Temple's bound for H₅⁴⁺ as a piece of the square lattice

Nuclei 1–5, each of charge 1, are fixed in the xy plane at (0,0), (0,1), (0,2), (1,1) and (2,1), in units of 2.5. An electron in ℝ³, at distances r₁, …, r₅ from them, has H = −½Δ − 1/r₁ − … − 1/r₅ in atomic units. We enclose its ground energy E from a trial function's mean ⟨H⟩ and variance σ².

Bounds are rounded outwards (lower ones down, upper ones up), and gaps come from the printed numbers. Each basis's ⟨H⟩ and Eckart's numerator are rounded up, and ρ and Eckart's denominator down.

The point group C₂v makes the sites within {1,3} equivalent. The distances, which the sums use unrounded, are
site | to 1 | to 2 | to 3 | to 4 | to 5 | others' charge/distance, summed | ⟨H⟩ in its 1s orbital
1 | 0 | 2.5 | 5 | 3.54 | 5.59 | 1.06 | −1.55
2 | 2.5 | 0 | 2.5 | 2.5 | 5 | 1.40 | −1.87
4 | 3.54 | 2.5 | 3.54 | 0 | 2.5 | 1.37 | −1.84
5 | 5.59 | 5 | 5.59 | 2.5 | 0 | 0.958 | −1.45

The ground state has no node, so the group leaves it unchanged, and all trial functions below are invariant too. If ρ is at most the next level of that symmetry, then ⟨(H−E)(H−ρ)⟩ ≥ 0, so E ≥ ⟨H⟩ − σ²/(ρ − ⟨H⟩) once ⟨H⟩ < ρ. Birman–Schwinger with N Sturmian shells on each of the 5 sites and a bounded tail certifies these floors under the first three such levels:
N | lowest | second | third | time
2 | −2.80 | −2.75 | −2.71 | 20 ms
4 | −2.09 | −1.87 | −1.70 | 20 ms
6 | −2.02 | −1.75 | −1.46 | 50 ms
8 | −2.01 | −1.73 | −1.41 | 0.1 s
12 | −2.00 | −1.72 | −1.39 | 1.7 s
14 | −1.996 | −1.709 | −1.382 | 3.8 s
So take ρ = −1.71.

As a first trial function u, add up
3e^(−rᵢ²) for i = 1,3;
2e^(−0.12r₂²) + 10e^(−r₂²);
2e^(−0.12r₄²) + 8e^(−r₄²);
−e^(−0.12r₅²) + e^(−r₅²).
With T = −½Δ and V = T − H, normalized u has ⟨T⟩ = 0.506, ⟨V⟩ = 2.413, ‖Tu‖² = 0.958, 2⟨Tu,Vu⟩ = 3.632 and ⟨V²⟩ = 6.818. So ⟨H⟩ is in [−1.908, −1.907] and σ² = ‖Hu‖² − ⟨H⟩² ≈ 0.958 − 3.632 + 6.818 − 3.637, from unrounded integrals, is at most 0.508, which gives E ≥ −1.908 − 0.508/0.197 ≥ −4.49.

Now give each site Gaussians with exponents 0.025×2.5ʲ, j = 0–31 for s, 1–10 for p, 1–6 for d and 2–4 for f, and keep their combinations of that symmetry; the interval integrals take 7.6 s. Temple uses the Ritz vector, and Lehmann's bound is Temple's maximized over the basis, which grows in j or in angular momentum, whichever gives the smaller σ². The split is the percentage of σ² within 0.12 of a site, from 0.12 to 1.2, and beyond 1.2 (uncertified).
basis | size | ⟨H⟩ | σ² ≤ | split | Temple | Lehmann | its gap/(−E)
s, j≤3 | 16 | −1.930 | 0.352 | 38/52/10 | −3.53 | −3.39 | 73%
s, j≤6 | 28 | −1.977 | 0.236 | 79/16/5 | −2.87 | −2.72 | 37%
s, j≤10 | 44 | −1.979 | 0.0660 | 65/17/18 | −2.23 | −2.21 | 12%
s, j≤15 | 64 | −1.9795 | 0.0280 | 17/40/43 | −2.084 | −2.070 | 4.5%
sp, j≤15 | 114 | −1.9929 | 0.00680 | 63/18/19 | −2.017 | −2.017 | 1.2%
sp, j≤20 | 134 | −1.99293 | 0.00300 | 15/41/44 | −2.0036 | −2.0028 | 0.50%
spd, j≤20 | 188 | −1.99363 | 0.000566 | 77/9/14 | −1.9957 | −1.9956 | 0.099%
spd, j≤25 | 208 | −1.993635 | 0.000180 | 27/29/44 | −1.99427 | −1.99420 | 0.028%
spdf, j≤25 | 238 | −1.993655 | 7.60×10⁻⁵ | 64/18/18 | −1.99393 | −1.99389 | 0.012%
spdf, j≤31 | 262 | −1.9936554 | 3.46×10⁻⁵ | 21/38/41 | −1.993778 | −1.993739 | 0.0042%
In the last row Temple's bound is 3.46×10⁻⁵/0.284 ≈ 0.00012 under ⟨H⟩, and beats the Sturmian floor −1.996.

Raising the top exponent from 6.1 to 238 divides σ² by 3.6 and lifts Temple's bound by 0.64, while the unrounded ⟨H⟩ moves by 0.002. A missing cusp costs variance in proportion to (charge × ψ)² at the site. The best ψ has |ψ| = 0.13 at {1,3}, |ψ| = 0.44 at {2}, |ψ| = 0.36 at {4} and |ψ| = 0.056 at {5}, which, counting every site, predicts shares of 9%, 54%, 36% and 1%; within 0.12 of the sites, the row s, j≤6 has 9%, 53%, 37% and 1%.

Leaving out some of the 262 functions moves the two unrounded bounds as follows:
left out | ⟨H⟩ rises by | Lehmann falls by
j>10 | 6.4×10⁻⁶ | 0.13
exponents up to 0.0625 | 6.3×10⁻⁷ | 3.8×10⁻⁶
p | 0.00097 | 0.014
d | 0.00049 | 0.0059
f | 2.0×10⁻⁵ | 0.00032
those on {1,3} | 0.0063 | 0.0049
those on {2} | 0.030 | 0.018
those on {4} | 0.020 | 0.010
those on {5} | 0.00048 | 0.00038

The second level's floor from N = 2, −2.75, is under E itself and can't serve as ρ. With ρ = −1.87 from N = 4, Temple's last gap would be 0.00028 in place of 0.00012. Lehmann's method with two levels under ρ = −1.39 gives E ≥ −1.993695. Its floor for the second level of this symmetry, with the second Ritz value, puts that level in [−1.705634, −1.705578], which is [0.288021, 0.288117] above E. By Eckart's inequality, at most (⟨H⟩ − E)/(ρ − E) ≤ 4.0×10⁻⁵/0.283 ≤ 0.00015 of the last Ritz vector's squared norm lies outside the true state. Altogether −1.993695 ≤ E ≤ −1.9936554.